Borromean windows of AABB and its parts, in Gaussian wells

Particles move in the three-dimensional continuum at zero total momentum, with H = Σkᵢpᵢ² + gΣxᵢⱼ v(rᵢⱼ), p = −i∇ and v(r) = −exp(−r²). Here k = ħ²/2m is 1 for A and 1/3 for B, and x is 0 for AA, 1 for AB and 0.4 for BB. Like particles are bosons. For AAB, ABB and AABB, numbered as written, bound the critical g above which H has negative spectrum. Which can be bound while none of their parts is?

Bounds are rounded outwards (lower ones down, upper ones up), which can only narrow a proved window. The table's ratios come from the printed bounds, and are also rounded outwards.

Counting nodes at zero energy shows that p² + gv first binds at g₀ ∈ [2.684, 2.6841]. So a pair binds at g₀(kᵢ + kⱼ)/x, which is in [3.578, 3.579] for AB and [4.473, 4.474] for BB.
If the kinetic energy T is at least Σaᵢⱼpᵢⱼ², with each pᵢⱼ conjugate to rᵢⱼ, then H ≥ 0 for g ≤ g₀ min(a/x). The naive shares (kᵢ + kⱼ)/(number of bodies − 1) drop each pair's overall motion, and Hall and Post's (kᵢ + kⱼ)(mᵢ + mⱼ)/Σm do not. Better still, take a simplex with squared edges Dᵢⱼ, put (Dⱼₗ − Dᵢₗ)/2Dᵢⱼ of each spectator's pₗ into pᵢⱼ, match T whenever pᵢ = −pⱼ and the rest vanish, and tune D until a is nearly proportional to x. Shares and their equations are exact rationals, used unrounded, and decimals of a/x are rounded down. In the other direction, a trial state has negative energy above g = ⟨T⟩/⟨−Σxv⟩.

AAB. For AB, the naive a/x = 2/3 gives 1.789, and Hall and Post's 16/15 gives 2.862. Edges D₁₂ = 61 and D₁₃ = 35 give p₁₂ = (p₁ − p₂)/2 and p₁₃ = (p₁ − p₃)/2 − (13/35)p₂. Matching needs
a₁₂ + 1.5188 a₁₃ ≈ 2
(1/4) a₁₂ + 1.0165 a₁₃ ≈ 1.333
so T ≈ 0.01260 p₁₂² + 1.309 (p₁₃² + p₂₃²). Now a/x ≥ 1.308, and nothing binds up to 3.510. A Gaussian with ⟨r²⟩ ≈ (5.24, 3.00) has ⟨T⟩ ≤ 1.969 and ⟨Σxv⟩ ≤ −0.3849, so its energy is negative from g = 5.116.

ABB. For AB and BB, the naive a/x = (2/3, 5/6) gives 1.789, and Hall and Post's (16/21, 10/7) gives 2.044. Edges D₁₂ = 21 and D₂₃ = 17 give p₁₂ = (p₁ − p₂)/2 − (2/21)p₃ and p₂₃ = (p₂ − p₃)/2. Matching needs
1.3543 a₁₂ + (1/4) a₂₃ ≈ 1.333
0.3277 a₁₂ + a₂₃ ≈ 0.6667
so T ≈ 0.9169 (p₁₂² + p₁₃²) + 0.3662 p₂₃². Now a/x ≥ (0.9169, 0.9155), and nothing binds up to 2.457. A Gaussian with ⟨r²⟩ ≈ (3.11, 2.58) has ⟨T⟩ ≤ 1.645 and ⟨Σxv⟩ ≤ −0.4598, so its energy is negative from g = 3.578.

AABB. For AB and BB, the naive a/x = (4/9, 5/9) gives 1.192, and Hall and Post's (2/3, 5/4) gives 1.789. Edges D₁₂ = 95, D₁₃ = 61 and D₃₄ = 39 give p₁₂ = (p₁ − p₂)/2, p₁₃ = (p₁ − p₃)/2 − (17/61)p₂ − (11/61)p₄ and p₃₄ = (p₃ − p₄)/2. Matching needs
a₁₂ + 2.4254 a₁₃ ≈ 2
(1/4) a₁₂ + 1.5215 a₁₃ + (1/4) a₃₄ ≈ 1.333
0.4088 a₁₃ + a₃₄ ≈ 0.6667
so T ≈ 0.01102 p₁₂² + 0.8201 (p₁₃² + p₁₄² + p₂₃² + p₂₄²) + 0.3315 p₃₄². Now a/x ≥ (0.8200, 0.8286), and nothing binds up to 2.200. A Gaussian with ⟨r²⟩ ≈ (4.88, 3.16, 2.13) has ⟨T⟩ ≤ 2.691 and ⟨Σxv⟩ ≤ −0.8361, so its energy is negative from g = 3.219.

Sums of correlated Gaussians (their number and time in brackets) give upper bounds. A cluster also has negative spectrum once any part of it does, which gives the better upper bound 3.579 for AAB (from AB). The last column is the critical g relative to the g at which one of the cluster's pairs first binds, so it is at most 1.
cluster | critical g ≥ | ≤, small basis | ≤, large basis | ratio
AAB | 3.510 | 3.589 (8, 0.1 s) | 3.581 (32, 1.2 s) | [0.980, 1.000]
ABB | 2.457 | 2.942 (8, 0.2 s) | 2.930 (32, 1.1 s) | [0.686, 0.819]
AABB | 2.200 | 2.700 (10, 0.4 s) | 2.692 (48, 6.3 s) | [0.614, 0.753]
For AAB no window below the pair's 3.578 is proved. ABB is bound with no bound part for 2.930 < g ≤ 3.578. AABB has negative spectrum before any pair does, but ABB is only excluded up to 2.457, so which of them binds first is undecided.